Ground-state bootstrap of a soft mode with three components

On the whole of ℝ³, with ħ = 1, H = ½(p_x² + p_y² + p_z²) + V and
  V = 0.25(x² + y² + z²) − 0.1(x² + y² + z²)² + 0.5(x²y² + x²z² + y²z²) + 0.25(x² + y² + z²)³ − (xy + yz + xz) + 0.25x².
Bound the ground energy E₀ on both sides.

Bounds, including derived ones, are rounded outwards (lower ones down, upper ones up). Widths, growth factors and percentages come from the printed numbers.

Expanded, V = 0.25x⁶ + 0.75x⁴y² + 0.75x⁴z² + 0.75x²y⁴ + 1.5x²y²z² + 0.75x²z⁴ + 0.25y⁶ + 0.75y⁴z² + 0.75y²z⁴ + 0.25z⁶ − 0.1x⁴ + 0.3x²y² + 0.3x²z² − 0.1y⁴ + 0.3y²z² − 0.1z⁴ + 0.5x² − xy − xz + 0.25y² − yz + 0.25z². The ground state is invariant under (x, y, z) → (−x, −y, −z) and (y, z) → (z, y). The partial derivatives of V are
  V_x = 1.5x⁵ + 3x³y² + 3x³z² + 1.5xy⁴ + 3xy²z² + 1.5xz⁴ − 0.4x³ + 0.6xy² + 0.6xz² + x − y − z
  V_y = 1.5x⁴y + 3x²y³ + 3x²yz² + 1.5y⁵ + 3y³z² + 1.5yz⁴ + 0.6x²y − 0.4y³ + 0.6yz² − x + 0.5y − z
  V_z = 1.5x⁴z + 3x²y²z + 3x²z³ + 1.5y⁴z + 3y²z³ + 1.5z⁵ + 0.6x²z + 0.6y²z − 0.4z³ − x − y + 0.5z
Stationarity, ⟨[H, O]⟩ = 0, gives
  O = xp_x: ⟨p_x²⟩ = 1.5⟨x⁶⟩ + 3⟨x⁴y²⟩ + 3⟨x⁴z²⟩ + 1.5⟨x²y⁴⟩ + 3⟨x²y²z²⟩ + 1.5⟨x²z⁴⟩ − 0.4⟨x⁴⟩ + 0.6⟨x²y²⟩ + 0.6⟨x²z²⟩ + ⟨x²⟩ − ⟨xy⟩ − ⟨xz⟩
  O = yp_y: ⟨p_y²⟩ = 1.5⟨x⁴y²⟩ + 3⟨x²y⁴⟩ + 3⟨x²y²z²⟩ + 1.5⟨y⁶⟩ + 3⟨y⁴z²⟩ + 1.5⟨y²z⁴⟩ + 0.6⟨x²y²⟩ − 0.4⟨y⁴⟩ + 0.6⟨y²z²⟩ − ⟨xy⟩ + 0.5⟨y²⟩ − ⟨yz⟩
  O = xp_y − yp_x: ⟨x³y⟩ − ⟨xy³⟩ − ⟨x²⟩ − 0.5⟨xy⟩ − ⟨xz⟩ + ⟨y²⟩ + ⟨yz⟩ = 0
  O = xp_z − zp_x: ⟨x³z⟩ − ⟨xz³⟩ − ⟨x²⟩ − ⟨xy⟩ − 0.5⟨xz⟩ + ⟨yz⟩ + ⟨z²⟩ = 0
So E₀ = ⟨ε⟩, with ε = x⁶ + 3x⁴y² + 3x⁴z² + 3x²y⁴ + 6x²y²z² + 3x²z⁴ + y⁶ + 3y⁴z² + 3y²z⁴ + z⁶ − 0.3x⁴ + 0.9x²y² + 0.9x²z² − 0.3y⁴ + 0.9y²z² − 0.3z⁴ + x² − 2xy − 2xz + 0.5y² − 2yz + 0.5z².

Every state has ⟨O†O⟩ ≥ 0, and the ground state also has ⟨O†[H, O]⟩ ≥ 0, as O cannot lower its energy.

Give weight 1 to x, y and z and weight 3 to each momentum. Both conditions, for all O up to a total weight, and stationarity, for products of two such O, form a semidefinite program in the moments. Its least and greatest ⟨H⟩ bound E₀, and its duals are checked exactly. The width between the bounds is relative to the zero-point energy, E₀ − min V ≈ 2.42.

constraints | free moments | lower | upper | width | seconds
⟨V⟩ with position moments only | 29 | −0.3741 | none | — | 0.03
weight 3, without ⟨O†[H, O]⟩ ≥ 0 | 28 | 1.977 | none | — | 0.04
weight 3 (23 operators) | 37 | 1.977 | 2.55 | 0.24 | 0.09
weight 4 (47 operators) | 88 | 2.020 | 2.060 | 0.017 | 0.7
weight 5 (86 operators) | 165 | 2.04329 | 2.0453 | 8.3×10⁻⁴ | 4
weight 6 (150 operators) | 269 | 2.043948 | 2.044011 | 2.6×10⁻⁵ | 33

Trial states give E₀ ≤ 2.127 (Hartree product) and E₀ ≤ 2.043971 (24 oscillator states a variable). The bootstrap's upper bound passes the first at weight 4.

With constraints left out at weight 4, each bound's distance from the opposite end of the best interval, [2.043948, 2.043971], grows by the factor in brackets:

restriction | lower | upper
momenta appear in no product | 1.977 (×2.8) | 2.54 (×31)
no O above weight 3 mixes three variables | 2.019 (×1.0) | 2.075 (×1.9)
⟨O†O⟩ only without momenta | 0.52 (×64) | 2.77 (×45)
⟨O†[H, O]⟩ ≥ 0 only to weight 3, stationarity kept | 1.984 (×2.5) | 2.060 (×1.0)
⟨O†O⟩ only to weight 3 | 1.977 (×2.8) | 2.55 (×32)

The same constraints bound other means. The further columns are uncertified.

mean of | certified at weight 4 | a loose optimum at weight 3, without ⟨O†[H, O]⟩ ≥ 0 | Hartree product state
x² | [0.256, 0.269] | 0.27 | 0.25
y² | [0.271, 0.286] | 0.28 | 0.27
xy | [0.030, 0.041] | 0.032 | 0 within 10⁻⁴
yz | [0.031, 0.045] | 0.034 | 0 within 10⁻⁴
x⁴ | [0.186, 0.208] | 0.22 | 0.17
p_x² | [0.989, 1.018] | 0.97 | 1.01

O = 0.87x + y + z − 0.02x³ − 0.03x²y − 0.03x²z − 0.04xy² − 0.04xz² has zero mean, ⟨O[H, O]⟩ ≤ 1.325 and ⟨O²⟩ ≥ 0.878, so E₁ − E₀ ≤ 1.510 (diagonalization gives 1.376). The variance of y is at least 0.271, so the dipole sum rule makes its polarizability at least 4 × 0.271² ≥ 0.293. A Gaussian with variances 0.24, 0.26 and 0.26 gives E₀ ≤ 2.160, above the best upper bound by 4.8% of the zero-point energy.